Deep tunnelling of CD₃ in 2-methoxypyridine

The CD₃ group of 2-methoxypyridine (SMILES COc1ccccn1), with the dihedral N–C–O–C near 0°, turns about its C–O bond. In cm⁻¹, on 2π-periodic functions,

H = −2.72 d²/dφ² + V, V = 755(1 − cos 3φ)/2 + 13(1 − cos 6φ)/2.

V was fitted to MP2/def2-TZVP energies along a relaxed scan, and F = 2.72 comes from the reduced moment of inertia; the rounded numbers define H.

The ground state, of energy E₀, has period 2π/3. The lowest level whose state gains a phase exp(2πi/3) over that angle lies higher by δ. Bound δ without subtracting two energies. All claims are about this model, not about experiment.

Bounds on E₀, δ and the integrals M and R are rounded outwards (lower ones down, upper ones up), but the tabulated q± and ψ± to the nearest. Ratios, percentages and bounds on δ come from the printed numbers.

Put θ = 3φ, let ψ be the ground state, and write M = ∫ψ² dθ and R = ∫ψ⁻² dθ over one period. Write the other state as fψ, with f(θ + 2π) = exp(2πi/3)f(θ). Then δ = min 24.48∫ψ²|f′|²/∫ψ²|f|². Over any period f changes by √3|f|, so by Cauchy–Schwarz 3|f|² ≤ R∫ψ²|f′|², and δ ≥ 73.44/(MR). Since 4·13 < 755, V rises all the way from θ = 0 to π, and ψ falls. Now try f = 1 + (exp(2πi/3) − 1)t, with t(θ) = R⁻¹∫₀^θ ψ⁻². It has |f|² = 1 − 3t(1 − t), and ψ²t ≤ θ/R up to π, so ∫ψ²|f|² ≥ M − 3π²/R and δ ≤ 73.44/(MR − 3π²).

A rough E₀ is enough. With c = cos θ, exp(2.73c) has local energy 208.053 − 310.6696c + 169.447c² ≥ 65.6, which is Barta's lower bound. The state cos^10(θ/2) has ⟨c⟩ = 10/11 and energy 24.48·10²/76 + 755/22 + 13·21/(11·12) ≈ 32.21 + 34.32 + 2.07. So 65.6 ≤ E₀ ≤ 68.6.

Start at the barrier top with ψ = 1, ψ′ = 0, and follow ψ″ = qψ, q = (V − E₀)/24.48, into the well. By Sturm's comparison a larger q makes ψ larger. On 6 steps of 30°, use q₊ = (max V − 65.6)/24.48 or q₋ = (min V − 68.6)/24.48, with values of ψ± at each step's end:

θ | V | q₋ | q₊ | ψ₋ | ψ₊
180° to 150° | 755.0 to 707.7 | 26.11 | 28.16 | 7.29 | 8.08
150° to 120° | 707.7 to 576.0 | 20.73 | 26.23 | 83.5 | 120
120° to 90° | 576.0 to 390.5 | 13.15 | 20.85 | 627 | 1390
90° to 60° | 390.5 to 198.5 | 5.306 | 13.27 | 2650 | 10500
60° to 30° | 198.5 to 53.8 | −0.6035 | 5.429 | 5670 | 44800
30° to 0° | 53.8 to 0.0 | −2.802 | −0.4810 | held | 97500

The first entries are cosh(5.109π/6) and cosh(5.307π/6). ψ₋ is held constant from the step on which it would turn down, since the true ψ keeps rising. Integrating exactly, M ≤ 2∫ψ₊² ≤ 6.44×10⁹ and R ≤ 2∫ψ₋⁻² ≤ 0.392, which already proves δ ≥ 2.90×10⁻⁸ cm⁻¹. The table refines the steps, and its starred rows use 68.425 ≤ E₀ ≤ 68.426, from 13 plane waves and a Schur complement.

steps | M | R | δ | upper/lower | time
6 | [5.58×10⁷, 6.44×10⁹] | [0.376, 0.392] | [2.90×10⁻⁸, 3.51×10⁻⁶] | 120 | 2 ms
20 | [3.44×10⁸, 1.51×10⁹] | [0.3772, 0.3800] | [1.27×10⁻⁷, 5.66×10⁻⁷] | 4.5 | 2 ms
100 | [6.05×10⁸, 8.80×10⁸] | [0.3776, 0.3788] | [2.20×10⁻⁷, 3.22×10⁻⁷] | 1.46 | 8 ms
500 | [6.76×10⁸, 7.89×10⁸] | [0.37771, 0.37861] | [2.45×10⁻⁷, 2.88×10⁻⁷] | 1.18 | 40 ms
2500 | [6.91×10⁸, 7.72×10⁸] | [0.37773, 0.37859] | [2.51×10⁻⁷, 2.82×10⁻⁷] | 1.12 | 200 ms
2500* | [6.954×10⁸, 7.032×10⁸] | [0.378523, 0.378536] | [2.758×10⁻⁷, 2.791×10⁻⁷] | 1.012 | 200 ms
20000* | [6.9883×10⁸, 6.9982×10⁸] | [0.3785284, 0.3785302] | [2.7723×10⁻⁷, 2.7763×10⁻⁷] | 1.0014 | 1.5 s

At 2500 steps the rough E₀ accounts for 89% of ln(upper/lower). In the end E₀ is known to 0.001 cm⁻¹ and δ to 4.0×10⁻¹⁰, or 0.14% of itself; subtraction would need both levels to 12 digits (uncertified, it gives 2.7743×10⁻⁷). Half a tunnelling period of the CD₃ group in 2-methoxypyridine is about 6.0×10⁻⁵ s. Mathieu's deep-well formula 146.88·√(2/π)·s^(3/4)·exp(−4√s), with s = 755/24.48 ≈ 30.8415 and the term 13(1 − cos 6φ)/2 ignored, gives 3.45×10⁻⁷, or 1.24 times the lower bound.

Gaps and ratios use the printed bounds unless stated. Intermediate decimals and uncertified values are each rounded from full precision. The final bounds are the row with 20000 steps, and the worked staircase is the first row.